The third gap of the optical superlattice 8 cos 2x − 12 cos 4x − 8 cos 6x

An atom on the infinite line has H = −d²/dx² + V with V = 8 cos 2x − 12 cos 4x − 8 cos 6x, of period π, in recoil units. Bound the gap between bands 3 and 4.

Bounds are rounded outwards (lower ones down, upper ones up). Percentages, and bounds on the gap for this V, come from the printed numbers.

V is even, so by Floquet theory gap n lies between the levels aₙ and bₙ that grow out of cos nx and sin nx. Here they are a₃ and b₃, of antiperiod π. Subdividing the period proves V ≥ v = −13, against −28 from the amplitudes alone.

a₃ is the second level among cos x, cos 3x, cos 5x, …, where
V cos x = 4 cos x − 2 cos 3x − 10 cos 5x − 4 cos 7x
V cos 3x = −2 cos x − 4 cos 3x + 4 cos 5x − 6 cos 7x − 4 cos 9x
V cos 5x = −10 cos x + 4 cos 3x + 4 cos 7x − 6 cos 9x − 4 cos 11x
V cos 7x = −4 cos x − 6 cos 3x + 4 cos 5x + 4 cos 9x − 6 cos 11x − 4 cos 13x
Twice the mean of f(H − E)g, for f and g up to cos 7x, is the matrix

  [5 − E, −2, −10, −4]
  [−2, 5 − E, 4, −6]
  [−10, 4, 25 − E, 4]
  [−4, −6, 4, 49 − E]

At E = 3.33 its pivots in Gaussian elimination (exact in sign) are 1.67, −0.725, 49.5 and −0.207. As two are negative, min–max gives a₃ < 3.33. On the omitted waves H − E ≥ q² + v − E, where q ≥ 9 is the wave number. So the Schur complement is at least the matrix minus Σ uuᵀ/(q² + v − E), with u each wave's column of couplings. For the lower bound take E = 3.28:

omitted | u | denominator
cos 9x | (0, −4, −6, 4) | 81 − 13 − 3.28 = 64.72
cos 11x | (0, 0, −4, −6) | 121 − 13 − 3.28 = 104.72
cos 13x | (0, 0, 0, −4) | 169 − 13 − 3.28 = 152.72

The entries that change are
(2, 2): 1.72 − 16/64.72 ≈ 1.4728
(2, 3): 4 − 24/64.72 ≈ 3.6292
(2, 4): −6 + 16/64.72 ≈ −5.7528
(3, 3): 21.72 − 36/64.72 − 16/104.72 ≈ 21.0110
(3, 4): 4 + 24/64.72 − 24/104.72 ≈ 4.1416
(4, 4): 45.72 − 16/64.72 − 36/104.72 − 16/152.72 ≈ 45.0242

The pivots become 1.72, −0.853, 37.9 and 0.163. As only one is negative, a₃ ≥ 3.28.

b₃ is the second level among sin x, sin 3x, sin 5x, …, where
V sin x = −4 sin x + 10 sin 3x − 2 sin 5x − 4 sin 7x
V sin 3x = 10 sin x + 4 sin 3x + 4 sin 5x − 6 sin 7x − 4 sin 9x
V sin 5x = −2 sin x + 4 sin 3x + 4 sin 7x − 6 sin 9x − 4 sin 11x
V sin 7x = −4 sin x − 6 sin 3x + 4 sin 5x + 4 sin 9x − 6 sin 11x − 4 sin 13x
Up to sin 7x the matrix is

  [−3 − E, 10, −2, −4]
  [10, 13 − E, 4, −6]
  [−2, 4, 25 − E, 4]
  [−4, −6, 4, 49 − E]

At E = 15.01 its pivots are −18.0, 3.54, 7.86 and −0.0264. As two are negative, b₃ < 15.01. For the lower bound take E = 15:

omitted | u | denominator
sin 9x | (0, −4, −6, 4) | 81 − 13 − 15 = 53
sin 11x | (0, 0, −4, −6) | 121 − 13 − 15 = 93
sin 13x | (0, 0, 0, −4) | 169 − 13 − 15 = 141

The entries that change are
(2, 2): −2 − 16/53 ≈ −2.301887
(2, 3): 4 − 24/53 ≈ 3.547170
(2, 4): −6 + 16/53 ≈ −5.698113
(3, 3): 10 − 36/53 − 16/93 ≈ 9.148712
(3, 4): 4 + 24/53 − 24/93 ≈ 4.194766
(4, 4): 34 − 16/53 − 36/93 − 16/141 ≈ 33.197541

The pivots become −18.0, 3.25, 7.55 and 0.00439. As only one is negative, b₃ ≥ 15.

So 11.67 ≤ b₃ − a₃ ≤ 11.73. With other numbers of waves in each sector:

waves | a₃ | b₃ | uncertainty/gap | time
2 | [2.2, 7.1] | [10.9, 17.9] | 102% | 3 ms
3 | [2.9, 4.3] | [13.9, 17.0] | 38% | 3 ms
4 | [3.282, 3.327] | [15.0002, 15.0086] | 0.46% | 3 ms
5 | [3.2880, 3.2922] | [15.0002, 15.0069] | 0.093% | 3 ms
6 | [3.2880, 3.2910] | [15.0003, 15.0069] | 0.082% | 3 ms
7 | [3.288302, 3.288316] | [15.0008629, 15.0008707] | 0.00019% | 3 ms

The gap therefore lies in [11.7125469, 11.7125687].

Perturbatively, a₃ − b₃ is about twice the amplitude for scattering from wave number −3 to 3. Keeping only forward steps:
−3 → −1 → 1 → 3: 4×4×4/(8×8) ≈ 1.00
−3 → −1 → 3: 4×(−6)/8 ≈ −3.00
−3 → 1 → 3: (−6)×4/8 ≈ −3.00
−3 → 3: −4
Twice their sum is about −18.0, which is 1.54 times the true value.

Changing one amplitude:

amplitude of cos 6x | a₃ − b₃
8 | [−1.28, −1.27]
0 | [−6.88, −6.87]
−4 | [−9.40, −9.39]
−8 | [−11.8, −11.7]
−16 | [−16.3, −16.2]
−24 | [−21.6, −21.5]